17 free fermions in a dodecomino

A B · · · ·
C D E F · ·
G H I J K L

A to L are unit squares. Spinless fermions fill the lowest 17 levels λₙ of the continuum −∇² in their union, which has hard walls. Bound each level and the total energy. Which level is sin πx sin πy?

Bounds are rounded outwards (lower ones down, upper ones up). Gaps and percentages come from the printed bounds.

With area 12, the Li–Yau bound on the sum is 2π×17²/12 ≥ 151.3. Cutting the region into rectangles, and freeing each side that isn't entirely wall, lowers every level. A rectangle's levels are π² times the sum of (half-waves/length)² along x and y:

piece | size | hard on | levels/π²
ABCDGH | 2×3 | left, bottom, top | (1/4)² + (1/3)² = 25/144; (1/4)² + (2/3)² = 73/144; (3/4)² + (1/3)² = 97/144; (3/4)² + (2/3)² = 145/144; (1/4)² + 1 = 17/16; (3/4)² + 1 = 25/16; (5/4)² + (1/3)² = 241/144; (1/4)² + (4/3)² = 265/144; (5/4)² + (2/3)² = 289/144; too high: (3/4)² + (4/3)² = 337/144
EFIJ | 2×2 | bottom, top | 0 + (1/2)² = 1/4; (1/2)² + (1/2)² = 1/2; 0 + 1 = 1; (1/2)² + 1 = 5/4; 1 + (1/2)² = 5/4; 1 + 1 = 2; too high: 0 + (3/2)² = 9/4
KL | 2×1 | right, bottom, top | (1/4)² + 1 = 17/16; (3/4)² + 1 = 25/16; too high: (5/4)² + 1 = 41/16

Hard partitions raise every level:

piece | size | levels/π²
AB, KL | 2×1 | (1/2)² + 1 = 5/4; 1 + 1 = 2; too high: (3/2)² + 1 = 13/4
CDEFGHIJ | 4×2 | (1/4)² + (1/2)² = 5/16; (1/2)² + (1/2)² = 1/2; (3/4)² + (1/2)² = 13/16; (1/4)² + 1 = 17/16; (1/2)² + 1 = 5/4; 1 + (1/2)² = 5/4; (3/4)² + 1 = 25/16; (5/4)² + (1/2)² = 29/16; 1 + 1 = 2; (1/4)² + (3/2)² = 37/16; (1/2)² + (3/2)² = 5/2; (3/2)² + (1/2)² = 5/2; (5/4)² + 1 = 41/16; too high: (3/4)² + (3/2)² = 45/16

Crouzeix–Raviart levels μₙ on triangles of diameter at most h give 1/λₙ ≤ 1/μₙ + (0.1893h)² (Liu). This proves λ₂₀ ≥ 27.6, which lets the Lehmann–Goerisch method turn 19 piecewise polynomial Ritz functions into lower bounds. Level by level, there are four lower bounds and two upper ones:

n | ≥ cut | ≥ enclosing 6×3 box | ≥ Liu | ≥ Lehmann | ≤ Ritz | ≤ partitioned
1 | 1.71 | 1.37 | 2.51 | 2.5316 | 2.5317 | 3.09
2 | 2.46 | 2.19 | 4.14 | 4.1670 | 4.1671 | 4.94
3 | 4.93 | 3.56 | 6.24 | 6.2881 | 6.2882 | 8.02
4 | 5.00 | 4.66 | 7.49 | 7.5720 | 7.5721 | 10.49
5 | 6.64 | 5.48 | 10.14 | 10.2660 | 10.2662 | 12.34
6 | 9.86 | 5.48 | 10.32 | 10.4179 | 10.4180 | 12.34
7 | 9.93 | 6.85 | 11.81 | 11.9282 | 11.9284 | 12.34
8 | 10.48 | 7.95 | 12.20 | 12.3369 | 12.3371 | 12.34
9 | 10.48 | 8.77 | 13.24 | 13.4311 | 13.4312 | 15.43
10 | 12.33 | 10.14 | 14.43 | 14.6469 | 14.6471 | 17.89
11 | 12.33 | 10.96 | 16.49 | 16.7718 | 16.7720 | 19.74
12 | 15.42 | 10.96 | 17.81 | 18.0987 | 18.0992 | 19.74
13 | 15.42 | 11.24 | 19.27 | 19.5895 | 19.5908 | 19.74
14 | 16.51 | 12.33 | 19.35 | 19.7391 | 19.7393 | 22.83
15 | 18.16 | 14.25 | 21.70 | 22.1699 | 22.1720 | 24.68
16 | 19.73 | 14.25 | 22.74 | 23.1780 | 23.1829 | 24.68
17 | 19.80 | 14.53 | 24.09 | 24.6410 | 24.6479 | 25.30

Below, bracketing sums the cut and partitioned columns, and the finer Liu row and the last row sum theirs. The other rows are separate runs. Rows with a polynomial degree use Lehmann–Goerisch and Ritz, on meshes that are plain or graded towards the re-entrant corners. Liu's totals are compared with the last upper bound.

method | size | total ≥ | total ≤ | gap/upper | time
bracketing | 3 and 3 pieces | 191 | 266 | 28% | –
Liu, h = 0.50 | 270 edges | 189.8 | – | 20% | 30 ms
Liu, h = 0.13 | 4536 edges | 233.9 | – | 1.6% | 0.4 s
degree 2 | 79 functions | no bound, as Ritz value 19 is 30.23 | 261.5 | – | 6 ms
degree 3 | 190 functions | 228 | 240 | 5.0% | 20 ms
degree 3, graded | 394 functions | 232.5 | 239.0 | 2.7% | 30 ms
degree 5, graded | 1716 functions | 237.773 | 237.792 | 0.0080% | 0.1 s

The function sin πx sin πy vanishes on every grid line, so 2π² = 19.739… is an exact level. Only the enclosure of λ₁₄ contains it, so it is that level, and simple. It has 12 nodal domains, where Courant's theorem allows 14.